Bounds on the charge gap of an acyclic C₁₂H₁₄ non-Kekulé diradical in the Pariser–Parr–Pople model

The molecule is C₁₂H₁₄, with the SMILES [CH2]C(=CC=C)C(=C)C([CH2])=CC=C. Its 12 carbons, numbered in that order, have one π orbital each, and the 11 bonds are 1–2–3–4–5, 6–7, 8–9, 10–11–12, 2–6, 6–8 and 8–10. The Hamiltonian is H = −t Σ hᵢⱼ + U Σ nᵢ↑nᵢ↓ + Σ Vᵢⱼ(nᵢ − 1)(nⱼ − 1), where hᵢⱼ = Σσ (c†ᵢσ cⱼσ + h.c.) hops along a bond. Here t = 2.4 eV and U = 8 eV. The geometry is idealized as flat, with bonds of 1.4 Å and 120° angles; 6–2–3–4, 1–2–6–7, 2–3–4–5, 2–6–8–10, 6–8–10–11 and 8–10–11–12 are trans. The last sum has each pair of atoms once. At r Å apart, Vᵢⱼ is the screened form U/(2√(1 + 0.6117r²)) rounded to 0.01 eV, which at the shortest distances gives 2.70 eV at 1.40 Å, 1.87 eV at 2.42 Å and 1.66 eV at 2.80 Å.

E(N) is the lowest energy of this finite lattice model with N π electrons and any spin. We bound Δ = E(13) + E(11) − 2E(12), the model's ionization energy less its electron affinity.

Bounds are rounded outwards (lower ones down, upper ones up). Differences and percentages come from the printed numbers.

The Hückel levels are ±5.294, ±4.157, ±3.210, ±2.400, ±1.409 and 0 (twice) eV, so 12 free electrons leave an open shell, with two in the two orbitals at 0 eV. The interaction alone is least for occupations such as 111111111110, 111111111111 and 211111111111, with 11, 12 and 13 electrons. The graph is bipartite, so particle–hole symmetry gives E(13) = E(11) + 8 eV.

energy | N = 11 | N = 12 | N = 13 | second difference
free electrons | −32.940 | −32.940 | −32.940 | 0.000
least interaction energy | 0 | 0 | 8 | 8
best determinant found (upper bounds) | −20.392 | −18.711 | −12.392 | 4.638
Lanczos vector (upper bounds) | −22.470 | −20.624 | −14.470 | 4.308

The Lanczos vectors have spins 1/2, 1 and 1/2. To prove Δ > 0, lower bounds on E(11) and E(13) must add up to more than 2×(−20.624) = −41.248 eV. For each N we minimize ⟨H⟩ over moments for which ⟨A†B⟩ is a positive semidefinite matrix and ⟨A†(Σnᵢ − N)⟩ = 0, averaging over the symmetry (1↔9, 2↔8, 3↔10, 4↔11, 5↔12), and verify the dual solution in interval arithmetic. For N = 11 and 13 every multiplet has a member with total Sᶻ = ½, so that is fixed too. Rung 0 draws A and B from 1, cᵢσ, nᵢ, nᵢ↑nᵢ↓, cᵢ↑cᵢ↓ and the spins Sᵢ, and each later rung adds a family, all together with adjoints, spin-rotated images and i ↔ j.

rung | added | most moments | seconds | E(11) ≥ | E(12) ≥ | E(13) ≥ | Δ ≥ | Δ ≤
0 | – | 474 | 1 | −33.507 | −32.941 | −25.507 | −17.766 | 28.942
1 | nᵢ↓cᵢ↑ on the 12 atoms | 680 | 1.4 | −25.823 | −23.408 | −17.823 | −2.398 | 9.876
2 | c†ᵢσ cⱼσ′ and cᵢσ cⱼσ′ on the 11 bonds | 1682 | 15 | −24.455 | −22.095 | −16.455 | 0.338 | 7.250
3 | Sᶻᵢcⱼ↑ + S⁻ᵢcⱼ↓ on the 11 bonds | 2300 | 24 | −23.750 | −21.256 | −15.750 | 1.748 | 5.572
4 | nᵢcⱼ↑ on the 11 bonds | 3279 | 56 | −23.639 | −21.191 | −15.639 | 1.970 | 5.442

Rung 2 is the first to prove Δ > 0. By the last, 12 electrons are favoured over both 11 and 13 for every chemical potential between −20.624 + 23.639 = 3.015 and −15.639 + 20.624 = 4.985 eV. The last brackets on the three energies are 1.169, 0.567 and 1.169 eV wide, which makes that on Δ 3.472 eV wide, or 81% of the trial states' |Δ|.

Rung 3 gives these bounds when it is told less about the sector.

rung 3 with | E(11) ≥ | E(12) ≥ | E(13) ≥ | Δ ≥ | Δ ≤
no condition on Sᶻ | −23.832 | −21.256 | −15.832 | 1.584 | 5.572
only ⟨Σnᵢ⟩ = N | −23.832 | −21.256 | −15.832 | 1.584 | 5.572

These are some of the last rung's uncertified moments, with the symmetry-averaged trial states' in brackets.

moment | N = 11 | N = 12 | N = 13
⟨n₁⟩ | 0.905 (0.883) | 1.000 (1.000) | 1.095 (1.117)
⟨n₂⟩ | 0.939 (0.957) | 1.000 (1.000) | 1.061 (1.043)
⟨n₃⟩ | 0.881 (0.858) | 1.000 (1.000) | 1.119 (1.142)
⟨n₄⟩ | 0.942 (0.959) | 1.000 (1.000) | 1.058 (1.041)
⟨n₅⟩ | 0.888 (0.872) | 1.000 (1.000) | 1.112 (1.129)
⟨n₆⟩ | 0.974 (1.000) | 1.000 (1.000) | 1.026 (1.000)
⟨n₇⟩ | 0.915 (0.944) | 1.000 (1.000) | 1.085 (1.056)
Σ⟨nᵢ↑nᵢ↓⟩ | 1.279 (1.457) | 1.613 (1.689) | 2.279 (2.457)

For the plain Hubbard model on the same graph, in units of t, rung 3 gives:

model | E(11) | E(12) | E(13) | Δ ≥ | trial Δ | Δ ≤
Hubbard, U = 1t | [−11.613, −11.473] | [−11.256, −11.146] | [−10.613, −10.473] | 0.066 | 0.346 | 0.566
Hubbard, U = 2t | [−10.029, −9.695] | [−9.290, −9.072] | [−8.029, −7.695] | 0.086 | 0.754 | 1.190
Hubbard, U = 4t | [−7.968, −7.301] | [−6.593, −6.234] | [−3.968, −3.301] | 0.532 | 1.866 | 2.584